Testing ten moments of four fermion modes

The c are fermion operators, and n = c†c. Does any state have these means?
  (a) ⟨n₁⟩ = 0.9, ⟨n₂⟩ = 0.2, ⟨n₃⟩ = 0.5, ⟨n₄⟩ = 0.4, ⟨n₁n₄⟩ = 0.2, ⟨n₂n₃⟩ = 0.1, ⟨c†₁c₄⟩ = 0, ⟨n₁c†₂c₃⟩ = 0.3, ⟨c†₁c†₂c₄c₃⟩ = 0, ⟨c†₁c†₃c₄c₂⟩ = 0
  (b) ⟨n₁⟩ = 0.5, ⟨n₂⟩ = 0.4, ⟨n₃⟩ = 1, ⟨n₄⟩ = 0.2, ⟨n₁n₄⟩ = 0.1, ⟨n₂n₃⟩ = 0.3, ⟨c†₁c₄⟩ = 0.2, ⟨n₁c†₂c₃⟩ = 0.1, ⟨c†₁c†₂c₄c₃⟩ = 0, ⟨c†₁c†₃c₄c₂⟩ = 0.1
  (c) ⟨n₁⟩ = 0.64, ⟨n₂⟩ = 0.96, ⟨n₃⟩ = 0.2, ⟨n₄⟩ = 0.2, ⟨n₁n₄⟩ = 0, ⟨n₂n₃⟩ = 0.16, ⟨c†₁c₄⟩ = 0.32, ⟨n₁c†₂c₃⟩ = 0, ⟨c†₁c†₂c₄c₃⟩ = 0.26, ⟨c†₁c†₃c₄c₂⟩ = 0
  (d) ⟨n₁⟩ = 0.9, ⟨n₂⟩ = 0.4, ⟨n₃⟩ = 0.5, ⟨n₄⟩ = 0.2, ⟨n₁n₄⟩ = 0.1, ⟨n₂n₃⟩ = 0, ⟨c†₁c₄⟩ = −0.2, ⟨n₁c†₂c₃⟩ = 0.4, ⟨c†₁c†₂c₄c₃⟩ = 0, ⟨c†₁c†₃c₄c₂⟩ = 0

(a) For A = x₁·n₁ + x₂·c†₁c₄ + x₃·c†₂c₃ + x₄·c†₃c₂ with real x, every state has ⟨A†A⟩ = xᵀMx ≥ 0 (the G condition). Here Mᵢⱼ is the real part of ⟨Oᵢ†Oⱼ⟩, for the operators O in A. The given means are real, so the adjoint of each operator has the same mean:
  M₁₁ = ⟨n₁⟩; M₁₂ = ⟨c†₁c₄⟩; M₁₃ = ⟨n₁c†₂c₃⟩; M₁₄ = ⟨n₁c†₂c₃⟩
  M₂₂ = ⟨n₄⟩ − ⟨n₁n₄⟩; M₂₃ = −⟨c†₁c†₃c₄c₂⟩; M₂₄ = −⟨c†₁c†₂c₄c₃⟩
  M₃₃ = ⟨n₃⟩ − ⟨n₂n₃⟩; M₃₄ = 0
  M₄₄ = ⟨n₂⟩ − ⟨n₂n₃⟩
With the given numbers, M = [[0.9, 0, 0.3, 0.3], [0, 0.2, 0, 0], [0.3, 0, 0.4, 0], [0.3, 0, 0, 0.1]]. No principal 2 × 2 minor is negative. Completing squares,
  10xᵀMx = 2x₂² + (3x₁ + x₄)² + (1/4)(3x₁ + 4x₃)² − (9/4)x₁².

The squared forms are independent, so a negative coefficient makes xᵀMx negative for some x, and no state has these means. For example, A = n₁ − c†₂c₃ − 2c†₃c₂ demands ⟨n₁⟩ + 4⟨n₂⟩ + ⟨n₃⟩ − 5⟨n₂n₃⟩ − 6⟨n₁c†₂c₃⟩ ≥ 0, but 0.9 + 4·0.2 + 0.5 − 5·0.1 − 6·0.3 = −0.1.

(b) With the given numbers, M = [[0.5, 0.2, 0.1, 0.1], [0.2, 0.1, −0.1, 0], [0.1, −0.1, 0.7, 0], [0.1, 0, 0, 0.1]]. Completing squares,
  10xᵀMx = (x₁ + x₄)² + (2x₁ + x₂ − x₃)² + (3/2)(x₁ + 2x₃)² − (3/2)x₁².

No state has these means: A = 2n₁ − 3c†₁c₄ − c†₂c₃ − c†₃c₂ demands 4⟨n₁⟩ + ⟨n₂⟩ + ⟨n₃⟩ + 9⟨n₄⟩ − 12⟨c†₁c₄⟩ − 9⟨n₁n₄⟩ − 2⟨n₂n₃⟩ − 8⟨n₁c†₂c₃⟩ − 6⟨c†₁c†₂c₄c₃⟩ − 6⟨c†₁c†₃c₄c₂⟩ ≥ 0, but 4·0.5 + 0.4 + 1 + 9·0.2 − 12·0.2 − 9·0.1 − 2·0.3 − 8·0.1 − 6·0.1 = −0.1.

(c) With the given numbers, M = [[0.64, 0.32, 0, 0], [0.32, 0.2, 0, −0.26], [0, 0, 0.04, 0], [0, −0.26, 0, 0.8]]. Completing squares,
  50xᵀMx = 2x₃² + 8(2x₁ + x₂)² + (1/2)(2x₂ − 13x₄)² − (89/2)x₄².

No state has these means: A = n₁ − 2c†₁c₄ − c†₃c₂ demands ⟨n₁⟩ + ⟨n₂⟩ + 4⟨n₄⟩ − 4⟨c†₁c₄⟩ − 4⟨n₁n₄⟩ − ⟨n₂n₃⟩ − 2⟨n₁c†₂c₃⟩ − 4⟨c†₁c†₂c₄c₃⟩ ≥ 0, but 0.64 + 0.96 + 4·0.2 − 4·0.32 − 0.16 − 4·0.26 = −0.08.

(d) With the given numbers, M = [[0.9, −0.2, 0.4, 0.4], [−0.2, 0.1, 0, 0], [0.4, 0, 0.5, 0], [0.4, 0, 0, 0.4]]. Completing squares,
  10xᵀMx = (−2x₁ + x₂)² + 4(x₁ + x₄)² + (x₁ + 4x₃)² − 11x₃².

No state has these means: A = n₁ + c†₁c₄ − c†₂c₃ − c†₃c₂ demands ⟨n₁⟩ + ⟨n₂⟩ + ⟨n₃⟩ + ⟨n₄⟩ + 2⟨c†₁c₄⟩ − ⟨n₁n₄⟩ − 2⟨n₂n₃⟩ − 4⟨n₁c†₂c₃⟩ + 2⟨c†₁c†₂c₄c₃⟩ + 2⟨c†₁c†₃c₄c₂⟩ ≥ 0, but 0.9 + 0.4 + 0.5 + 0.2 + 2·(−0.2) − 0.1 − 4·0.4 = −0.1.